Handy–Bessis bounds for the potential 5/r⁴ + 4/r³ + r² (five dimensions, ℓ = 0)

A particle in five dimensions has H = ½p² + V(r), with V = 5/r⁴ + 4/r³ + r² and ħ = m = 1. Its angular momentum is ℓ = 0. Bound the lowest level of this sector, E₀.

Bounds, including derived ones, are rounded outwards (lower ones down, upper ones up). Widths and widening factors come from the printed numbers, and keep two significant digits.

The reduced radial function u obeys −0.5u″ + Uu = Eu, with U = 5r⁻⁴ + 4r⁻³ + r⁻² + r², and vanishes at the origin faster than any power. The lowest state has no node, so μₜ = ∫rᵗu dr are the moments of a positive measure. For a test function h, (H − E)h = R with
  R = −0.5h″ + (r² + r⁻² + 4r⁻³ + 5r⁻⁴ − E)h.
At E = E₀, ∫Ru dr = 0. Taking h = rᵗ for any integer t gives
  μₜ₊₂ − Eμₜ − 0.5(t + 1)(t − 2)μₜ₋₂ + 4μₜ₋₃ + 5μₜ₋₄ = 0
With μ₀ = 1, in terms of E, μ₁, μ₋₁, μ₂, μ₋₂ and μ₃,
  μ₋₄ = 0.2E − 0.16Eμ₁ + 0.16μ₋₁ − 0.2μ₂ + 0.44μ₋₂ + 0.16μ₃
  μ₋₅ = −0.16E − 0.2μ₁ + 0.128Eμ₁ − 0.128μ₋₁ + 0.2Eμ₋₁ + 0.16μ₂ − 0.352μ₋₂ − 0.128μ₃
  μ₋₃ = 0.2Eμ₁ − 0.2μ₋₁ − 0.8μ₋₂ − 0.2μ₃
  μ₋₆ = (−125 + 130E + 100μ₁ − 104Eμ₁ + 104μ₋₁ − 100Eμ₋₁ − 130μ₂ + 286μ₋₂ + 125Eμ₋₂ + 104μ₃)/625

Their Hankel matrix must be positive, also when weighted by r. Where that fails, some h has R > 0, which the integral above forbids at E₀. At E = 5.3,
  h = r² − 9r + 26.57 − 27.5r⁻¹ + 10r⁻²
  h″ = 2 − 55r⁻³ + 60r⁻⁴
  R = r⁴ − 9r³ + 21.27r² + 20.2r − 130.821 + 140.75r⁻¹ − 57.43r⁻² + 61.28r⁻³ + 2.85r⁻⁴ − 97.5r⁻⁵ + 50r⁻⁶
R is positive for r > 0, with minimum 0.020 at r ≈ 1.78. As h > 0 too, the local energy E + R/h exceeds E, and E₀ > 5.3 (Barta).
At E = 5.7,
  h = r³ − 9r² + 29.6r − 44.4 + 34r⁻¹ − 13r⁻² + 2r⁻³
  h″ = 6r − 18 + 68r⁻³ − 78r⁻⁴ + 24r⁻⁵
  R = r⁵ − 9r⁴ + 23.9r³ + 6.9r² − 136.72r + 244.08 − 193.2r⁻¹ + 103.1r⁻² − 41r⁻³ − 60r⁻⁴ + 108r⁻⁵ − 57r⁻⁶ + 10r⁻⁷
R is positive for r > 0, with minimum 0.022 at r ≈ 1.62. Also h > 0, so E₀ > 5.7.
At E = 6.7,
  h = r⁴ − 13r³ + 67.7r² − 181.4r + 272.21 − 239r⁻¹ + 122.4r⁻² − 34r⁻³ + 4r⁻⁴
  h″ = 12r² − 78r + 135.4 − 478r⁻³ + 734.4r⁻⁴ − 408r⁻⁵ + 80r⁻⁶
  R = r⁶ − 13r⁵ + 61r⁴ − 94.3r³ − 186.38r² + 1006.38r − 1748.407 + 1591.7r⁻¹ − 930.97r⁻² + 409.64r⁻³ + 133.45r⁻⁴ − 535.4r⁻⁵ + 440r⁻⁶ − 154r⁻⁷ + 20r⁻⁸
R is positive for r > 0, with minimum 0.010 at r ≈ 1.43. Here h changes sign at r ≈ 0.862 and 2.93. Kept only where h < 0, so that hR < 0, the test function is a trial state of energy below E, so E₀ < 6.7.
The table has the best bounds found as more moments are used, each with an exactly checked h. Diagonalization guides the search for E. The interval's width is relative to the first excitation energy in this sector, E₁ − E₀ ≈ 3.14.

moments | matrix size | E₀ | width | seconds
r⁻⁴ to r² | 4 | ≥ 4.6 | — | 0.03
r⁻⁵ to r³ | 5 | ≥ 4.6 | — | 0.04
r⁻⁶ to r⁴ | 6 | ≥ 5.3 | — | 0.06
r⁻⁷ to r⁵ | 7 | [5.89, 10.6] | 1.5 | 0.09
r⁻⁸ to r⁶ | 8 | [5.89, 6.59] | 0.22 | 0.09
r⁻⁹ to r⁷ | 9 | [6.21, 6.59] | 0.12 | 0.1
r⁻¹¹ to r⁹ | 11 | [6.27, 6.346] | 0.024 | 0.2
r⁻¹³ to r¹¹ | 13 | [6.321, 6.333] | 0.0038 | 0.2
r⁻¹⁵ to r¹³ | 15 | [6.32676, 6.3285] | 5.5×10⁻⁴ | 0.3
r⁻¹⁷ to r¹⁵ | 17 | [6.32692, 6.32721] | 9.2×10⁻⁵ | 0.4
r⁻²¹ to r¹⁹ | 21 | [6.3270973, 6.3271033] | 1.9×10⁻⁶ | 0.8

With moments from r⁻¹¹ to r⁹: leaving out the matrix weighted by r widens the interval to [5.5, 52.7], by a factor of 620.

E₀ is concave in the coefficient of r² in V, with slope ⟨r²⟩. The same method gives E₀ ≥ 6.1407406 at 0.95 and E₀ ≥ 6.5097247 at 1.05. The chords to E₀ ≤ 6.3271033 at 1 put ⟨r²⟩ in [3.652, 3.728], and diagonalization gives 3.689.

Let E* be the lowest level for ℓ = 1. With test functions h,
  R = −0.5h″ + (r² + 3r⁻² + 4r⁻³ + 5r⁻⁴ − E)h
  μₜ₊₂ − Eμₜ − 0.5(t + 2)(t − 3)μₜ₋₂ + 4μₜ₋₃ + 5μₜ₋₄ = 0
  μ₋₄ = 0.2E − 0.16Eμ₁ + 0.48μ₋₁ − 0.2μ₂ + 0.04μ₋₂ + 0.16μ₃
  μ₋₅ = −0.16E − 0.2μ₁ + 0.048Eμ₁ − 0.144μ₋₁ + 0.2Eμ₋₁ + 0.16μ₂ + 0.288μ₋₂ − 0.048μ₃
  μ₋₃ = 0.2Eμ₁ − 0.6μ₋₁ − 0.8μ₋₂ − 0.2μ₃
At E = 6.3,
  h = r³ − 9r² + 29.8r − 45.8 + 37.3r⁻¹ − 16r⁻² + 3r⁻³
  h″ = 6r − 18 + 74.6r⁻³ − 96r⁻⁴ + 36r⁻⁵
  R = r⁵ − 9r⁴ + 23.5r³ + 10.9r² − 150.44r + 258.54 − 173.59r⁻¹ + 37.6r⁻² + 21.5r⁻³ − 79.8r⁻⁴ + 113.5r⁻⁵ − 68r⁻⁶ + 15r⁻⁷
R is positive for r > 0, with minimum 0.032 at r ≈ 1.76. Also h > 0, so E* > 6.3.
Moments from r⁻²¹ to r¹⁹ put E* in [6.9538165, 6.953825], and E* − E₀ in [0.6267132, 0.6267277].